Two-photon Rabi model with a Kerr term: can a converged truncation be trusted?

A doublet (σz = ±1, σ₊ = σ₋† = |↑⟩⟨↓|) couples to an untruncated oscillator a. In units of a's quantum,
H = a†a + 4σz + 0.0005a†²a² + 0.45(a² + a†²)(σ₊ + σ₋).
Among the states that H connects to |0,↓⟩ (no quanta), the lowest level seems to settle when a few are kept. Is that plateau the sector's ground energy?

Bounds are rounded outwards (lower ones down, upper ones up). Gaps and percentages come from the printed numbers, and the percentage for the plateau is rounded up.

a²σ₊ annihilates |0,↓⟩, and a†²σ₊ and a†²σ₋ alternately generate |0,↓⟩, |2,↑⟩, |4,↓⟩, |6,↑⟩, |8,↓⟩, …. In this chain d(n) = ⟨n|H|n⟩ and β(n) = ⟨n−1|H|n⟩², counting sites from 0.
|4j,↓⟩: d(2j) = 4j − 4 + 0.0005(4j)(4j−1) = 0.008j² + 3.998j − 4, β(2j) = 0.2025(4j)(4j−1).
|4j+2,↑⟩: d(2j+1) = (4j+2) + 4 + 0.0005(4j+2)(4j+1) = 0.008j² + 4.006j + 6.001, β(2j+1) = 0.2025(4j+2)(4j+1).
Thus d = −4, 6.001, 0.006, 10.015, 4.028, 14.045, 8.066, 18.091, … and β = 0, 0.405, 2.43, 6.075, 11.34, 18.225, 26.73, 36.855, ….

Cut after sites 1, 2, 3, 4, 6 and 8, the chain gives the upper bounds −4.04033328, −4.04288564, −4.04321198, −4.04325343, −4.04326134 and −4.04326160.

Further along, a flat wave of alternating sign has about this energy:
n | (d(n) + d(n+1))/2 | β(n+1) | β(n+2) | mean d minus both √β
2 | 5.0105 | 6.075 | 11.34 | −0.822
4 | 9.0365 | 18.225 | 26.73 | −0.403
10 | 21.2105 | 93.555 | 111.78 | 0.966
20 | 41.8205 | 348.705 | 383.13 | 3.57
40 | 84.2405 | 1345.005 | 1411.83 | 9.99
100 | 221.1005 | 8221.905 | 8385.93 | 38.9
200 | 481.2005 | 32643.405 | 32969.43 | 119
400 | 1121.4005 | 130086.405 | 130736.43 | 399

For any weight q > 0, a link can lower the energy by at most qψ(n)² + (β/q)ψ(n−1)², by a completed square. So H ≥ diag R, with R(n) = d(n) − q(n) − β(n+1)/q(n+1) and q(0) = 0. The weights q(2j) = 0.6(4j) and q(2j+1) = 0.75(4j+2) give
R(2j) = 0.008j² + 3.998j − 4 − 0.6(4j) − 0.27(4j+1) = 0.008j² + 0.518j − 4.27,
R(2j+1) = 0.008j² + 4.006j + 6.001 − 0.75(4j+2) − 0.3375(4j+3) = 0.008j² − 0.344j + 3.4885.
So the lowest energy is E ≥ R(0) = −4.27.

Now keep up to 8 sites exact. For the tail, q(2j) = 0.625(4j) and q(2j+1) = 0.75(4j+2) give
R(2j) = 0.008j² + 3.998j − 4 − 0.625(4j) − 0.27(4j+1) = 0.008j² + 0.418j − 4.27,
R(2j+1) = 0.008j² + 4.006j + 6.001 − 0.75(4j+2) − 0.324(4j+3) = 0.008j² − 0.29j + 3.529.
Beyond site 7, R(n) ≥ R(8) = −2.47 ≥ x = −4.04328, so there the pivots of H − x, eliminated inwards by p(n) = d(n) − x − β(n+1)/p(n+1), are at least q(n). From q(8) = 10, rounding down:
p(7): 22.13428 − 48.6/10 → 17.27428
p(6): 12.10928 − 36.855/17.27428 → 9.97576
p(5): 18.08828 − 26.73/9.97576 → 15.40878
p(4): 8.07128 − 18.225/15.40878 → 6.88851
p(3): 14.05828 − 11.34/6.88851 → 12.41206
p(2): 4.04928 − 6.075/12.41206 → 3.55983
p(1): 10.04428 − 2.43/3.55983 → 9.36166
p(0): 0.04328 − 0.405/9.36166 → 0.00001
All are positive, so E ≥ −4.04328. Each row below is a separate certificate, whose pivots keep more digits than the worked ones. With S = d(0) − E ≈ 0.0433:
last site kept | lower (pivots) | upper (chain cut there) | gap/S | time
1 | −4.0447 | −4.0403 | 0.10 | 4 ms
2 | −4.0443 | −4.0428 | 0.035 | 4 ms
3 | −4.043285 | −4.043211 | 0.0017 | 3 ms
4 | −4.043275 | −4.043253 | 5.1e-4 | 3 ms
6 | −4.04326193 | −4.04326134 | 1.4e-5 | 4 ms
7 | −4.043261640 | −4.043261563 | 1.8e-6 | 4 ms

So the plateau is the lowest level, to within 0.00010% of S. The last trial state peaks on site 0, |0,↓⟩, with ⟨a†a⟩ ≈ 0.0130 and ⟨σz⟩ ≈ −0.991 (uncertified). The first bound is short by 524% of S.